Exactly solvable pieces for the spin-2 Heisenberg model on a modulated checkerboard lattice, J = (1, −1/2, 1/3)

Spins 2 sit on an infinite checkerboard lattice with a periodic pattern of couplings. Its 2D cell has four sites (A1 to A4), and A3(1,0) is A3 shifted by (1,0) cells. Each cell's twelve bonds form three symmetry classes:
class 1, J₁ = 1: A1–A3(1,0), A1–A4, A2–A3, A2–A4(−1,0) (making squares)
class 2, J₂ = −1/2: A1–A3, A1–A4(0,1), A2–A3(0,−1), A2–A4 (making squares)
class 3, J₃ = 1/3: A1–A2, A1–A2(1,1), A3–A4, A3–A4(−1,1) (making chains)
H = Σ J Sᵢ·Sⱼ counts each bond once, with ħ = 1. Bound the ground-state energy per site, e.

Decimal bounds are rounded outwards (lower ones down, upper ones up). Gaps and percentages come from the printed numbers.

Let cₖ be the mean of ⟨S·S⟩ over class k. The classes have 1, 1 and 1 bonds per site, so e = c₁ − (1/2)c₂ + (1/3)c₃. An operator inequality on a small piece, averaged over its symmetry copies, constrains c₁, c₂ and c₃ in any state. Minimizing e under such constraints gives a lower bound. A piece's sites are numbered as listed, and a sum of spins shares its letter with its quantum number.

Single bonds allow −6 ≤ c₁, c₂, c₃ ≤ 4, so e ≥ −10, with the optimum c = (−6, 4, −6).

Stars.
(a) On the two-arm star {A1, A4, A3(1,0)}, K = S₂+S₃ and T = S₁+K give S₁·K = (1/2)T(T+1) − (1/2)K(K+1) − 3, with minimum −10 at (K, T) = (4, 2) (next −8 at (3, 1), then −7 at (4, 3)). Its two bonds of class 1 give 2c₁ ≥ −10, which the last optimum's −12 violates.
(b) On the three-arm star {A1, A2, A4, A3(1,0)}, K = S₂+S₃+S₄ and T = S₁+K give S₁·K = (1/2)T(T+1) − (1/2)K(K+1) − 3, with minimum −14 at (K, T) = (6, 4) (next −12 at (5, 3), then −10 at (4, 2)). Its bonds 1–3, 1–4 (class 1) and 1–2 (class 3) give 2c₁ + c₃ ≥ −14, which the last optimum's −18 violates.
By c₂ ≤ 4, (a) and (b), e = (1/2)(−c₂) + (1/6)(2c₁) + (1/3)(2c₁ + c₃) ≥ −2 − 5/3 − 14/3 = −25/3, now at c = (−5, 4, −4).

Simplices.
(c) On the tetrahedron {A1, A2, A3, A4}, T = S₁+S₂+S₃+S₄ gives S₁·S₂ + S₁·S₃ + S₁·S₄ + S₂·S₃ + S₂·S₄ + S₃·S₄ = (1/2)T(T+1) − 12, with minimum −12 at T = 0 (next −11 at 1, then −9 at 2). Its bonds 1–4, 2–3 (class 1), 1–3, 2–4 (class 2) and 1–2, 3–4 (class 3) give 2c₁ + 2c₂ + 2c₃ ≥ −12, which the last optimum's −10 satisfies.
They gain nothing, as c = (−5, 4, −4) still satisfies the one inequality kept for these pieces.

Complete multipartite pieces.
(d) On the square {A1, A3, A2, A4} (opposite corners first), K = S₁+S₂, L = S₃+S₄ and T = K+L give K·L = (1/2)T(T+1) − (1/2)L(L+1) − (1/2)K(K+1), with minimum −20 at (K, L, T) = (4, 4, 0) (next −19 at (4, 4, 1)). Its bonds 1–4, 2–3 (class 1) and 1–3, 2–4 (class 3) give 2c₁ + 2c₃ ≥ −20, which the last optimum's −18 satisfies.
They gain nothing, as c = (−5, 4, −4) still satisfies all 5 inequalities kept for these pieces. The others aren't listed here.

Pieces with weighted inner bonds gain nothing, as c = (−5, 4, −4) still satisfies all 242 inequalities kept for these pieces, which aren't listed here.

Trial states give upper bounds.
Put A2 and A4 down and A1 and A3 up, reversing with each step along the first or second axis. Then 4 of 4, 0 of 4 and 4 of 4 bonds are antiparallel, so c = (−4, 4, −4) and e ≤ −22/3 < −7.3333.
On each antiparallel bond, with i up and j down, now apply exp(−2iθ SˣᵢSʸⱼ), and write s = sin θ, u = cos θ. These gates commute, and a partner of spin S shortens a site's mean spin by u^(2S). Summing 2S over a site's partners gives m = 16. With g = uᵐ⁻¹, a gated bond's ⟨S·S⟩ is multiplied by gᵢgⱼ + s(gᵢ + gⱼ), and any other's by u^(2S) for each partner that its ends don't share:
  c₁ = −4u³⁰ − 8su¹⁵
  c₂ = 4u¹⁶
  c₃ = −4u³⁰ − 8su¹⁵
At s = 0.05, c ≈ (−4.24516, 3.92070, −4.24516) and e ≤ −7.6205.

Each row keeps the pieces above it, except in the last column. Gaps run from the exact fractions above to the −7.6205 of the gated state, relative to its magnitude.
pieces added | inequalities kept for these pieces (the strongest for each left side) | e ≥ | gap | e ≥ from these and single bonds
single bonds | 6 | −10.0000 | 31% | −10.0000
stars | 16 | −8.3334 | 9.4% | −8.3334
simplices | 1 | −8.3334 | 9.4% | −9.3334
complete multipartite pieces | 5 | −8.3334 | 9.4% | −8.6667
pieces with weighted inner bonds | 242 | −8.3334 | 9.4% | −8.4286
The last column also rests on:
  4c₁ ≥ −20, from equal weights on the square {A1, A2(1,0), A4, A3(1,0)} (opposite corners first)
  4c₁ + c₂ + 2c₃ ≥ −24, from weights 2 (1–2, 1–3, 1–4) and 1 (3–4) on the tailed triangle {A1, A3(1,0), A2, A4}
  8c₁ − 10c₂ − 10c₃ ≥ −48, from weights 4 (1–2, 3–4) and −5 (1–3, 1–4, 2–3, 2–4) on the tetrahedron {A1, A4, A2, A3}
  for simplices, e = (2/3)c₁ + (5/6)(−c₂) + (1/6)(2c₁ + 2c₂ + 2c₃) ≥ −4 − 10/3 − 2 = −28/3
  for complete multipartite pieces, e = (1/2)(−c₂) + (1/6)(2c₁ + 2c₃) + (1/6)(4c₁) ≥ −2 − 10/3 − 10/3 = −26/3
  for pieces with weighted inner bonds, e = (17/28)(−c₂) + (19/84)(4c₁ + c₂ + 2c₃) + (1/84)(8c₁ − 10c₂ − 10c₃) ≥ −17/7 − 38/7 − 4/7 = −59/7
Of the inequalities kept in all rows together, 257 aren't printed above, as no bound in the table needs them.

So −8.3334 ≤ e ≤ −7.6205. The gated state leaves slack 0.0793 in c₂ ≤ 4, 1.5097 in (a) and 1.2645 in (b). Multiplied by 1/2, 1/6 and 1/3, that is 6%, 35% and 59% of the gap of 0.7129. With e ≤ −7.6205, single bonds and the lettered inequalities force −5.000 ≤ c₁ ≤ −3.620; c₂ ≥ 2.744; c₃ ≤ −1.861.